Checking a proposed bound for the Majorana–Hubbard model on an open ladder of four rungs

The γᵢ are Hermitian, with γᵢγⱼ + γⱼγᵢ = 2δᵢⱼ, and act on 16 states, of both fermion parities. A string is a Hermitian product such as iγ₁γ₂, and squares to 1. A bound on the lowest eigenvalue E₀ is claimed by adding the numbered lines. Is the proof sound, and is the claim true?
  (a) H = −2iγ₁γ₂ − 2iγ₁γ₃ − 2iγ₂γ₄ − 2iγ₃γ₄ − 2iγ₃γ₅ − 2iγ₄γ₆ − 2iγ₅γ₆ − 2iγ₅γ₇ − 2iγ₆γ₈ − 2iγ₇γ₈ − γ₁γ₂γ₃γ₄ − γ₃γ₄γ₅γ₆ − γ₅γ₆γ₇γ₈
    (1) −2iγ₁γ₂ − 2iγ₃γ₄ − γ₁γ₂γ₃γ₄ ≥ −3, as the strings commute, and their product keeps the three terms from all being negative
    (2) −2iγ₅γ₆ − 2iγ₇γ₈ − γ₅γ₆γ₇γ₈ ≥ −3, as one term is frustrated
    (3) −2iγ₁γ₃ ≥ −2
    (4) −2iγ₂γ₄ − 2iγ₄γ₆ ≥ −2√2, as these anticommute
    (5) −2iγ₃γ₅ − 2iγ₅γ₇ ≥ −2, as when one string is ±1 the rest have mean 0
    (6) −γ₃γ₄γ₅γ₆ − 2iγ₆γ₈ ≥ −√5, as these anticommute
    Claim: E₀ ≥ −10 − 2√2 − √5
  (b) H = −2iγ₁γ₂ − 2iγ₁γ₃ − 2iγ₂γ₄ + iγ₃γ₄ − 2iγ₃γ₅ − 2iγ₄γ₆ + 3iγ₅γ₆ − 2iγ₅γ₇ − 2iγ₆γ₈ − 2iγ₇γ₈ + 3γ₁γ₂γ₃γ₄ − γ₃γ₄γ₅γ₆ − γ₅γ₆γ₇γ₈
    (1) iγ₃γ₄ + 3iγ₅γ₆ − γ₃γ₄γ₅γ₆ ≥ −3, as one term is frustrated
    (2) −2iγ₁γ₃ − 2iγ₂γ₄ + 3γ₁γ₂γ₃γ₄ ≥ −3, as one term is frustrated
    (3) −2iγ₁γ₂ ≥ −2
    (4) −2iγ₃γ₅ − 2iγ₅γ₇ ≥ −2√2, as these anticommute
    (5) −2iγ₄γ₆ − γ₅γ₆γ₇γ₈ ≥ −√5, as these anticommute
    (6) −2iγ₆γ₈ − 2iγ₇γ₈ ≥ −2√2, as these anticommute
    Claim: E₀ ≥ −8 − 4√2 − √5

Proved bounds are rounded outwards (lower ones down, upper ones up). Percentages come from the rounded numbers as printed.

(a) Line by line:
(1) (−iγ₁γ₂)(−iγ₃γ₄) = −γ₁γ₂γ₃γ₄, so when the first two terms are negative the third is positive. The cheapest term to give up leaves −3.
(2) (−iγ₅γ₆)(−iγ₇γ₈) = −γ₅γ₆γ₇γ₈, so when the first two terms are negative the third is positive. The cheapest term to give up leaves −3.
(3) (−2iγ₁γ₃)² = 4, so the minimum is −2.
(4) (−2iγ₂γ₄ − 2iγ₄γ₆)² = 8, so the minimum is −2√2.
(5) (−2iγ₃γ₅ − 2iγ₅γ₇)² = 8, so the minimum is −2√2, not −2. It is reached where no one string is ±1.
(6) (−γ₃γ₄γ₅γ₆ − 2iγ₆γ₈)² = 5, so the minimum is −√5.
The left sides add up to H. With line (5) corrected, the argument proves only E₀ ≥ −3 − 3 − 2 − 2√2 − 2√2 − √5 = −8 − 4√2 − √5 ≥ −15.8930, against the claimed −10 − 2√2 − √5 ≈ −15.0645.

For an upper bound, start from the state with iγ₁γ₂ = iγ₃γ₅ = iγ₄γ₆ = iγ₇γ₈ = 1. With c = cos θ and s = sin θ, U = exp(iθG/2) has U†PU = cP + i·sPG if P anticommutes with G. Apply U in turn for
  G = iγ₅γ₈, c₁ = 12/13, s₁ = 5/13
  G = iγ₄γ₈, c₂ = 15/17, s₂ = −8/17
  G = iγ₁γ₅, c₃ = 24/25, s₃ = 7/25
  G = iγ₂γ₆, c₄ = 12/13, s₄ = 5/13
Only products of the fixed strings have nonzero means in the starting state, so ⟨iγ₁γ₂⟩ = c₃c₄ = 288/325, ⟨iγ₁γ₃⟩ = c₁s₃ = 84/325, ⟨iγ₂γ₄⟩ = c₂s₄ = 75/221, ⟨iγ₃γ₄⟩ = −s₁s₂ = 40/221, ⟨iγ₃γ₅⟩ = c₁c₃ = 288/325, ⟨iγ₄γ₆⟩ = c₂c₄ = 180/221, ⟨iγ₅γ₆⟩ = s₃s₄ = 7/65, ⟨iγ₅γ₇⟩ = s₁c₃ = 24/65, ⟨iγ₆γ₈⟩ = −s₂c₄ = 96/221, ⟨iγ₇γ₈⟩ = c₁c₂ = 180/221, ⟨γ₁γ₂γ₃γ₄⟩ = s₁s₂c₃c₄ + c₁c₂s₃s₄ = −1044/14365, ⟨γ₃γ₄γ₅γ₆⟩ = c₁c₂c₃c₄ + s₁s₂s₃s₄ = 776/1105, ⟨γ₅γ₆γ₇γ₈⟩ = −s₁s₂c₃c₄ − c₁c₂s₃s₄ = 1044/14365. This gives ⟨H⟩ = −2·(288/325) − 2·(84/325) − 2·(75/221) − 2·(40/221) − 2·(288/325) − 2·(180/221) − 2·(7/65) − 2·(24/65) − 2·(96/221) − 2·(180/221) + 1044/14365 − 776/1105 − 1044/14365 ≤ −10.8850. That does not contradict the claim.

On any set of mutually anticommuting strings P, Σ⟨P⟩² ≤ 1, because the operator Σ⟨P⟩P has the mean Σ⟨P⟩² and squares to that same number. These inequalities can be added with weights. The weighted sets
  3 × {iγ₁γ₂, iγ₁γ₃}
  1 × {iγ₁γ₂, iγ₂γ₄}
  1 × {iγ₁γ₃, iγ₃γ₄, iγ₃γ₅}
  2 × {iγ₃γ₅, γ₁γ₂γ₃γ₄}
  4 × {iγ₂γ₄, iγ₃γ₄, iγ₄γ₆}
  1 × {iγ₁γ₃, γ₃γ₄γ₅γ₆}
  4 × {iγ₃γ₅, iγ₅γ₆, iγ₅γ₇}
  1 × {iγ₅γ₇, γ₃γ₄γ₅γ₆}
  1 × {iγ₄γ₆, iγ₅γ₆, iγ₆γ₈}
  4 × {iγ₆γ₈, iγ₇γ₈}
  2 × {iγ₄γ₆, γ₅γ₆γ₇γ₈}
add up to 4⟨iγ₁γ₂⟩² + 5⟨iγ₁γ₃⟩² + 5⟨iγ₂γ₄⟩² + 5⟨iγ₃γ₄⟩² + 7⟨iγ₃γ₅⟩² + 7⟨iγ₄γ₆⟩² + 5⟨iγ₅γ₆⟩² + 5⟨iγ₅γ₇⟩² + 5⟨iγ₆γ₈⟩² + 4⟨iγ₇γ₈⟩² + 2⟨γ₁γ₂γ₃γ₄⟩² + 2⟨γ₃γ₄γ₅γ₆⟩² + 2⟨γ₅γ₆γ₇γ₈⟩² ≤ 24. By Cauchy–Schwarz, with each squared coupling divided by its coefficient in that sum,
  ⟨H⟩² ≤ 24·(4/4 + 4/5 + 4/5 + 4/5 + 4/7 + 4/7 + 4/5 + 4/5 + 4/5 + 4/4 + 1/2 + 1/2 + 1/2) = 7932/35,
so E₀ ≥ −15.0542. The claim is true, though its proof was not sound.

Hence −15.0542 ≤ E₀ ≤ −10.8850, a gap of 38% of the trial energy's depth below the spectrum's mean (at 0). Numerically (uncertified) E₀ ≈ −11.0000, so the lower bound has 97% of the slack.

(b) Line by line:
(1) (iγ₃γ₄)(iγ₅γ₆) = −γ₃γ₄γ₅γ₆, so when the first two terms are negative the third is positive. The cheapest term to give up leaves −3.
(2) (−iγ₁γ₃)(−iγ₂γ₄) = γ₁γ₂γ₃γ₄, so when the first two terms are negative the third is positive. The cheapest term to give up leaves −3.
(3) (−2iγ₁γ₂)² = 4, so the minimum is −2.
(4) (−2iγ₃γ₅ − 2iγ₅γ₇)² = 8, so the minimum is −2√2.
(5) (−2iγ₄γ₆ − γ₅γ₆γ₇γ₈)² = 5, so the minimum is −√5.
(6) (−2iγ₆γ₈ − 2iγ₇γ₈)² = 8, so the minimum is −2√2.
The left sides add up to H. So the proof is sound, and E₀ ≥ −8 − 4√2 − √5 ≥ −15.8930.

For an upper bound, start from the state with iγ₁γ₂ = iγ₃γ₄ = iγ₇γ₈ = 1, iγ₅γ₆ = −1. Apply U in turn for
  G = iγ₆γ₇, c₁ = 4/5, s₁ = −3/5
  G = iγ₄γ₅, c₂ = 15/17, s₂ = 8/17
Then ⟨iγ₁γ₂⟩ = 1, ⟨iγ₁γ₃⟩ = ⟨iγ₂γ₄⟩ = 0, ⟨iγ₃γ₄⟩ = ⟨γ₅γ₆γ₇γ₈⟩ = c₂ = 15/17, ⟨iγ₃γ₅⟩ = s₂ = 8/17, ⟨iγ₄γ₆⟩ = c₁s₂ = 32/85, ⟨iγ₅γ₆⟩ = −c₁c₂ = −12/17, ⟨iγ₅γ₇⟩ = −s₁c₂ = 9/17, ⟨iγ₆γ₈⟩ = −s₁ = 3/5, ⟨iγ₇γ₈⟩ = ⟨γ₃γ₄γ₅γ₆⟩ = c₁ = 4/5, ⟨γ₁γ₂γ₃γ₄⟩ = −c₂ = −15/17. This gives ⟨H⟩ = −2 + 15/17 − 2·(8/17) − 2·(32/85) + 3·(−12/17) − 2·(9/17) − 2·(3/5) − 2·(4/5) + 3·(−15/17) − 4/5 − 15/17 = −223/17 ≤ −13.1176.

Hence −15.8930 ≤ E₀ ≤ −13.1176, a gap of 21% of the trial energy's depth below the spectrum's mean (at 0). Numerically E₀ ≈ −13.2973, so the lower bound has 94% of the slack.